Ground-state bootstrap of coupled anharmonic modes

On the whole of ℝ², with ħ = 1, H = 0.5p_x² + 0.25p_y² + V and
  V = x⁴ + y⁴ + 0.5x²y² − 0.5xy³.
Bound the ground energy E₀ on both sides.

Bounds, including derived ones, are rounded outwards (lower ones down, upper ones up). Widths, growth factors and percentages come from the printed numbers, and keep two significant digits.

The ground state is invariant under (x, y) → (−x, −y). The partial derivatives of V are
  V_x = 4x³ + xy² − 0.5y³
  V_y = x²y − 1.5xy² + 4y³
Stationarity, ⟨[H, O]⟩ = 0, gives
  O = xp_x: ⟨p_x²⟩ = 4⟨x⁴⟩ + ⟨x²y²⟩ − 0.5⟨xy³⟩
  O = yp_y: ⟨p_y²⟩ = 2⟨x²y²⟩ − 3⟨xy³⟩ + 8⟨y⁴⟩
  O = 0.5xp_y − yp_x: −3.5⟨x³y⟩ − 0.75⟨x²y²⟩ + ⟨xy³⟩ + 0.5⟨y⁴⟩ = 0
So E₀ = ⟨ε⟩, with ε = 3x⁴ + 1.5x²y² − 1.5xy³ + 3y⁴.

Every state has ⟨O†O⟩ ≥ 0, and the ground state also has ⟨O†[H, O]⟩ ≥ 0, as O cannot lower its energy. For O = ∂_x + W, with a polynomial W, these are ⟨P⟩ ≥ 0 and ⟨N⟩ ≥ 0, where
  P = xV_x + W² − W_x, N = ½V_xx − 2WV_x + 0.5W_x² + 0.25W_y², and likewise in the other variables, with their own ⟨p²⟩ from above as the first term of P.

From below:
  O = ∂_x + 1.3x − 0.1y: P₁ = 4x⁴ + x²y² − 0.5xy³ + 1.69x² − 0.26xy + 0.01y² − 1.3
  O = ∂_y − 0.1x + 1.7y: P₂ = 2x²y² − 3xy³ + 8y⁴ + 0.01x² − 0.34xy + 2.89y² − 1.7
  ε − 0.5P₁ − 0.25P₂ = x⁴ + 0.5x²y² − 0.5xy³ + y⁴ − 0.8475x² + 0.215xy − 0.7275y² + 1.075
This equals 0.79 + vᵀGv, where the positive pivots of G's Gaussian elimination show that it is a sum of squares:
  v = (y², xy, x², 1), G = [1, −0.25, 0.16, −0.36375; −0.25, 0.18, 0, 0.1075; 0.16, 0, 1, −0.42375; −0.36375, 0.1075, −0.42375, 0.285], pivots ≈ 1.0, 0.12, 0.96, 0.0069
Hence E₀ ≥ 0.79.

From above:
  O = ∂_x + 2.6x: N₃ = −20.8x⁴ − 5.2x²y² + 2.6xy³ + 6x² + 0.5y² + 3.38
  O = ∂_y + 3.2y: N₄ = −6.4x²y² + 9.6xy³ − 25.6y⁴ + 0.5x² − 1.5xy + 6y² + 2.56
  −ε − 0.2N₃ − 0.15N₄ = 1.16x⁴ + 0.5x²y² − 0.46xy³ + 0.84y⁴ − 1.275x² + 0.225xy − y² − 1.06
This equals −1.61 + vᵀGv:
  v = (y², xy, x², 1), G = [0.84, −0.23, 0.2, −0.5; −0.23, 0.1, 0, 0.1125; 0.2, 0, 1.16, −0.6375; −0.5, 0.1125, −0.6375, 0.55], pivots ≈ 0.84, 0.037, 1.0, 0.011
Hence E₀ ≤ 1.61.

Give weight 1 to x and y and weight 2 to each momentum. Both conditions, for all O up to a total weight, and stationarity, for products of two such O, form a semidefinite program in the moments. Its least and greatest ⟨H⟩ bound E₀, and its duals are checked exactly. The width between the bounds is relative to the zero-point energy, E₀ − min V ≈ 1.12.

constraints | free moments | lower | upper | width | seconds
⟨V⟩ with position moments only | 8 | −0.0001 | none | — | 0.02
weight 2, without ⟨O†[H, O]⟩ ≥ 0 | 7 | 0.819 | none | — | 0.03
weight 2 (8 operators) | 7 | 0.819 | 1.581 | 0.68 | 0.04
weight 3 (16 operators) | 15 | 1.1151 | 1.153 | 0.034 | 0.06
weight 4 (30 operators) | 24 | 1.117958 | 1.11853 | 5.1×10⁻⁴ | 0.1
weight 5 (50 operators) | 39 | 1.11797174 | 1.11797251 | 6.9×10⁻⁷ | 0.6
weight 6 (80 operators) | 55 | 1.11797177 | 1.11797178 | 8.9×10⁻⁹ | 2

Trial states give E₀ ≤ 1.1205 (Hartree product) and E₀ ≤ 1.11797178 (44 oscillator states a variable). The bootstrap's upper bound passes the first at weight 4.

With constraints left out at weight 4, each bound's distance from the opposite end of the best interval, [1.11797177, 1.11797178], grows by the factor in brackets:

restriction | lower | upper
momenta appear in no product | 1.1107 (×530) | 1.566 (×800)
⟨O†[H, O]⟩ ≥ 0 only to weight 3, stationarity kept | 1.1151 (×210) | 1.153 (×63)
⟨O†O⟩ only to weight 3 | 1.1152 (×200) | 1.129 (×20)
no O of weight 4 acts on x | 1.1161 (×140) | 1.142 (×43)
no O of weight 4 acts on y | 1.1168 (×85) | 1.134 (×29)

The same constraints bound other means. The further columns are uncertified.

mean of | certified at weight 4 | a loose optimum at weight 2, without ⟨O†[H, O]⟩ ≥ 0 | Hartree product state
x² | [0.28018, 0.28093] | 0.3775 | 0.28
y² | [0.22028, 0.22081] | 0.29 | 0.22
xy | [0.01146, 0.01178] | 0.014 | 0 within 10⁻⁴
x⁴ | [0.21373, 0.21393] | 0.1428 | 0.21
p_x² | [0.91155, 0.91213] | 0.66 | 0.91

The loose optimum has ⟨x⁴⟩/⟨x²⟩² = 1.00, while the true ratio is in [2.708, 2.726]. The variance of y is at least 0.22, so the dipole sum rule makes its polarizability at least 8 × 0.22² ≥ 0.387. A Gaussian with variances 0.27 and 0.21 gives E₀ ≤ 1.1400, above the best upper bound by 2.0% of the zero-point energy.